A sum of squares for two coupled anharmonic coordinates

(a) A particle in two dimensions has H = −∇² + V with V = 4x⁴ + 2y⁴ + xy/4 + 9y² (ħ²/2m = 1). E₀ is its lowest energy. Enclose E₀ between a sum of squares and a Gaussian.
(b) As in (a), with V = 4x⁴ + 2y⁴ + xy + 9y².
(c) As in (a), with V = 4x⁴ + 2y⁴ + 4xy + 9y².

Bounds are rounded outwards (lower ones down, upper ones up). Gaps and percentages come from the rounded numbers as printed.

(a) For any real vector field W, H = ΣAᵢ†Aᵢ + U with Aᵢ = ∂ᵢ + Wᵢ and U = V + div W − |W|². So E₀ ≥ min U.

W = (2x, 2y) has div W = 4 and |W|² = 4x² + 4y², so
  U = 4x⁴ + 2y⁴ − 4x² + xy/4 + 5y² + 4
    = 4(x² − y²/4 − 1/2)² + 7y⁴/4 + 2(xy + 1/16)² + 4y² + 383/128
and E₀ ≥ 383/128 > 2.992.

W = (3x/2, 3y) has div W = 9/2 and |W|² = 9x²/4 + 9y², so
  U = 4x⁴ + 2y⁴ − 9x²/4 + xy/4 + 9/2
    = 4(x² − y²/8 − 9/32)² + (31/16)(y² − 9/124)² + (xy + 1/8)² + 8249/1984
and E₀ ≥ 8249/1984 > 4.157.

Upper bound. Let ψ² be Gaussian with covariance C = [[α, κ], [κ, β]] and mean 0, so that its kinetic energy is tr C⁻¹/4. Here ⟨V⟩ = 12α² + 6β² + κ/4 + 9β. With α = 1/5, β = 3/20 and κ = 0, E₀ ≤ (5/4 + 5/3) + (12/25 + 27/200 + 27/20) = 2929/600 < 4.882.

So 4.157 ≤ E₀ ≤ 4.882, a gap of 15% of the zero-point energy. Numerically (uncertified) E₀ ≈ 4.8326. On the same scale the lower bounds 2.992 and 4.157 miss it by 38% and 14%, and the upper by 1.0%.

(b) W = (2x, 2y) has div W = 4 and |W|² = 4x² + 4y², so
  U = 4x⁴ + 2y⁴ − 4x² + xy + 5y² + 4
    = 4(x² − y²/12 − 13/24)² + (71/36)(y² − 1/142)² + 2x²y²/3 + (1/3)(x + 3y/2)² + 47y²/12 + 602/213
and E₀ ≥ 602/213 > 2.82.

W = (3x/2, 3y) has div W = 9/2 and |W|² = 9x²/4 + 9y², so
  U = 4x⁴ + 2y⁴ − 9x²/4 + xy + 9/2
    = 4(x² − y²/16 − 11/32)² + (127/64)(y² − 43/254)² + x²y²/2 + (1/2)(x + y)² + 2017/508
and E₀ ≥ 2017/508 > 3.97.

W = (8x/5 + y/10, x/10 + 31y/10) has div W = 47/10 and |W|² = 257x²/100 + 47xy/50 + 481y²/50, so
  U = 4x⁴ + 2y⁴ − 257x²/100 + 3xy/50 − 31y²/50 + 47/10
    = 4(x² − y²/40 − 257/800)² + (799/400)(y² − 161/940)² + (1/5)(xy + 3/20)² + 79413/18800
and E₀ ≥ 79413/18800 > 4.22.

Upper bound. Here ⟨V⟩ = 12α² + 6β² + κ + 9β. With α = 1/5, β = 3/20 and κ = −1/200, E₀ ≤ (1500/1199 + 2000/1199) + (12/25 + 27/200 − 1/200 + 27/20) < 4.88.

So 4.22 ≤ E₀ ≤ 4.88, a gap of 14% of the zero-point energy (4.83). Numerically (uncertified) E₀ ≈ 4.830. On the same scale the lower bounds 2.82, 3.97 and 4.22 miss it by 42%, 18% and 13%, and the upper by 1.0%.

(c) W = (2x, 2y) has div W = 4 and |W|² = 4x² + 4y², so
  U = 4x⁴ + 2y⁴ − 4x² + 4xy + 5y² + 4
    = 4(x² − y²/4 − 5/8)² + (7/4)(y² − 1/14)² + 2x²y² + (x + 2y)² + 17/7
and E₀ ≥ 17/7 > 2.428.

W = (3x/2, 5y/2) has div W = 4 and |W|² = 9x²/4 + 25y²/4, so
  U = 4x⁴ + 2y⁴ − 9x²/4 + 4xy + 11y²/4 + 4
    = 4(x² − y²/8 − 13/32)² + (31/16)(y² − 5/124)² + (xy + 1/2)² + (x + 3y/2)² + y²/4 + 1531/496
and E₀ ≥ 1531/496 > 3.086.

W = (8x/5 + 2y/5, 2x/5 + 31y/10) has div W = 47/10 and |W|² = 68x²/25 + 94xy/25 + 977y²/100, so
  U = 4x⁴ + 2y⁴ − 68x²/25 + 6xy/25 − 77y²/100 + 47/10
    = 4(x² − y²/16 − 17/50)² + (127/64)(y² − 752/3175)² + (1/2)(xy + 6/25)² + 26019/6350
and E₀ ≥ 26019/6350 > 4.097.

Upper bound. Here ⟨V⟩ = 12α² + 6β² + 4κ + 9β. With α = 1/4, β = 1/6 and κ = −1/30, E₀ ≤ (75/73 + 225/146) + (3/4 + 1/6 − 2/15 + 3/2) = 21251/4380 < 4.852.

So 4.097 ≤ E₀ ≤ 4.852, a gap of 16% of the zero-point energy (4.79). Numerically (uncertified) E₀ ≈ 4.7811. On the same scale the lower bounds 2.428, 3.086 and 4.097 miss it by 49%, 35% and 14%, and the upper by 1.5%.